A massless particle in the Morse potential in two dimensions: local-energy bounds for a nonlocal operator

In the continuum in two dimensions (ħ = c = 1), H = |p| + V(r), where |p| = √(−∇²) and V = 80(5e^(−2r) − 2e^(−r)). Bound the lowest level E for m = 0, |m| = 1 and |m| = 3. Gaps are relative to the binding energy.

Bounds are rounded outwards (lower ones down, upper ones up). Gaps come from the printed numbers.

Dividing out r^|m| turns each sector into the radial problem in D = 2 + 2|m| dimensions. The kernel of |p| is negative off the diagonal, so Barta's inequality survives: E ≥ inf L, with L = V + (|p|ψ)/ψ, for any positive ψ. Take ψ = z^h Q(z), with z = a²/(a² + r²), h = (D + 1)/2 and a polynomial Q. Since z^h is the Poisson kernel, |p| acts on it by a derivative in a, and further derivatives give |p|z^(h+j) = z^h Tⱼ(z)/a, with T₀ = 2hz − 1 and Tⱼ₊₁ = Tⱼ + [Tⱼ/2 − (1 − z)(hTⱼ + zTⱼ′)]/(h + j). For each number of terms, a is chosen anew and linear programs choose Q, which is rounded to integers, and interval arithmetic proves each infimum. The tables show L at a few radii, the Ritz upper bound from the same functions, and the gap between the two bounds.

For m = 0, D = 2, and the recursion starts with T₀ = −1 + 3z, T₁ = −1/3 − 2z + 5z², T₂ = −1/5 − 3z/5 − 3z² + 7z³ and T₃ = −1/7 − 12z/35 − 6z²/7 − 4z³ + 9z⁴.
- a = 2.5 and Q = 1 give L = V + (−2 + 6z)/5 ≥ −15.6, tightest at r ≈ 1.6. This ψ has ⟨|p|⟩ = 2/5 and ⟨V⟩ ≈ 2.2301.
- a = 1 and Q = 5 − 14z + 10z² give L = V + (−7 + 111z − 300z² + 210z³)/(3Q) ≥ −15.1, tightest at r ≈ 1.6.
- a = 1.5 and Q = 100 − 1350z + 6624z² − 14091z³ + 13458z⁴ − 4740z⁵ give L ≥ −14.34, tightest at r ≈ 1.7.
- With two or four terms the search removed under 15% of the error, so no bound is listed.
terms | L(0.3) | L(1) | L(2) | L(4) | L(10) | lower | upper | gap | lower bound's time
1 | 101.8 | −4.1 | −14.0 | −2.9 | −0.3 | −15.6 | 2.64 | 135% | 9 ms
3 | 103.6 | −4.9 | −13.7 | −2.9 | −0.4 | −15.1 | −10.38 | 35% | 0.2 s
6 | 103.0 | −12.47 | −13.60 | −3.00 | −0.02 | −14.34 | −13.080 | 9.3% | 3.7 s
With up to eight terms Ritz reaches −13.378, which leaves a gap of 7.1% of the binding energy, itself about 13.5.

For |m| = 1, D = 4, and the recursion starts with T₀ = −1 + 5z, T₁ = −1/5 − 2z + 7z², T₂ = −3/35 − 3z/7 − 3z² + 9z³ and T₃ = −1/21 − 4z/21 − 2z²/3 − 4z³ + 11z⁴.
- a = 2 and Q = 1 give L = V + (−1 + 5z)/2 ≥ −15, tightest at r ≈ 1.6. This ψ has ⟨|p|⟩ = 1 and ⟨V⟩ ≈ −6.4947.
- a = 1 and Q = 6 − 20z + 17z² give L = V + (−121 + 2195z − 6685z² + 5355z³)/(35Q) ≥ −14.6, tightest at r ≈ 1.6.
- a = 1.5 and Q = 131 − 1659z + 7760z² − 16213z³ + 15457z⁴ − 5475z⁵ give L ≥ −13.93, tightest at r ≈ 1.7.
- With two or four terms the search removed under 15% of the error, so no bound is listed.
terms | L(0.3) | L(1) | L(2) | L(4) | L(10) | lower | upper | gap | lower bound's time
1 | 102.9 | −3.2 | −13.6 | −2.8 | −0.4 | −15 | −5.49 | 72% | 10 ms
3 | 106.8 | −7.6 | −13.3 | −2.9 | −0.5 | −14.6 | −11.15 | 26% | 0.2 s
6 | 102.8 | −11.86 | −13.39 | −2.33 | −0.04 | −13.93 | −13.024 | 6.8% | 3.5 s
With up to eight terms Ritz reaches −13.221, which leaves a gap of 5.3% of the binding energy, itself about 13.3.

For |m| = 3, D = 8, and the recursion starts with T₀ = −1 + 9z, T₁ = −1/9 − 2z + 11z², T₂ = −1/33 − 3z/11 − 3z² + 13z³ and T₃ = −5/429 − 12z/143 − 6z²/13 − 4z³ + 15z⁴.
- a = 2 and Q = 1 give L = V + (−1 + 9z)/2 ≥ −13.8, tightest at r ≈ 1.7. This ψ has ⟨|p|⟩ = 2 and ⟨V⟩ ≈ −11.669.
- a = 1.2 and Q = 6 − 20z + 17z² give L = V + (−2125 + 44235z − 134145z² + 109395z³)/(594Q) ≥ −13.49, tightest at r ≈ 1.6.
- a = 2 and Q = 1 + 678z − 5244z² + 14731z³ − 17637z⁴ + 7624z⁵ give L ≥ −12.92, tightest at r ≈ 1.7.
- With two or four terms the search removed under 15% of the error, so no bound is listed.
terms | L(0.3) | L(1) | L(2) | L(4) | L(10) | lower | upper | gap | lower bound's time
1 | 104.9 | −1.6 | −12.6 | −2.4 | −0.3 | −13.8 | −9.66 | 33% | 9 ms
3 | 109.9 | −8.37 | −12.36 | −2.54 | −0.46 | −13.49 | −11.447 | 16% | 0.2 s
6 | 108.8 | −7.10 | −12.60 | −1.73 | −0.49 | −12.92 | −12.335 | 4.6% | 3.0 s
With up to eight terms Ritz reaches −12.505, which leaves a gap of 3.3% of the binding energy, itself about 12.6.

These bounds don't separate m = 0 from |m| = 1.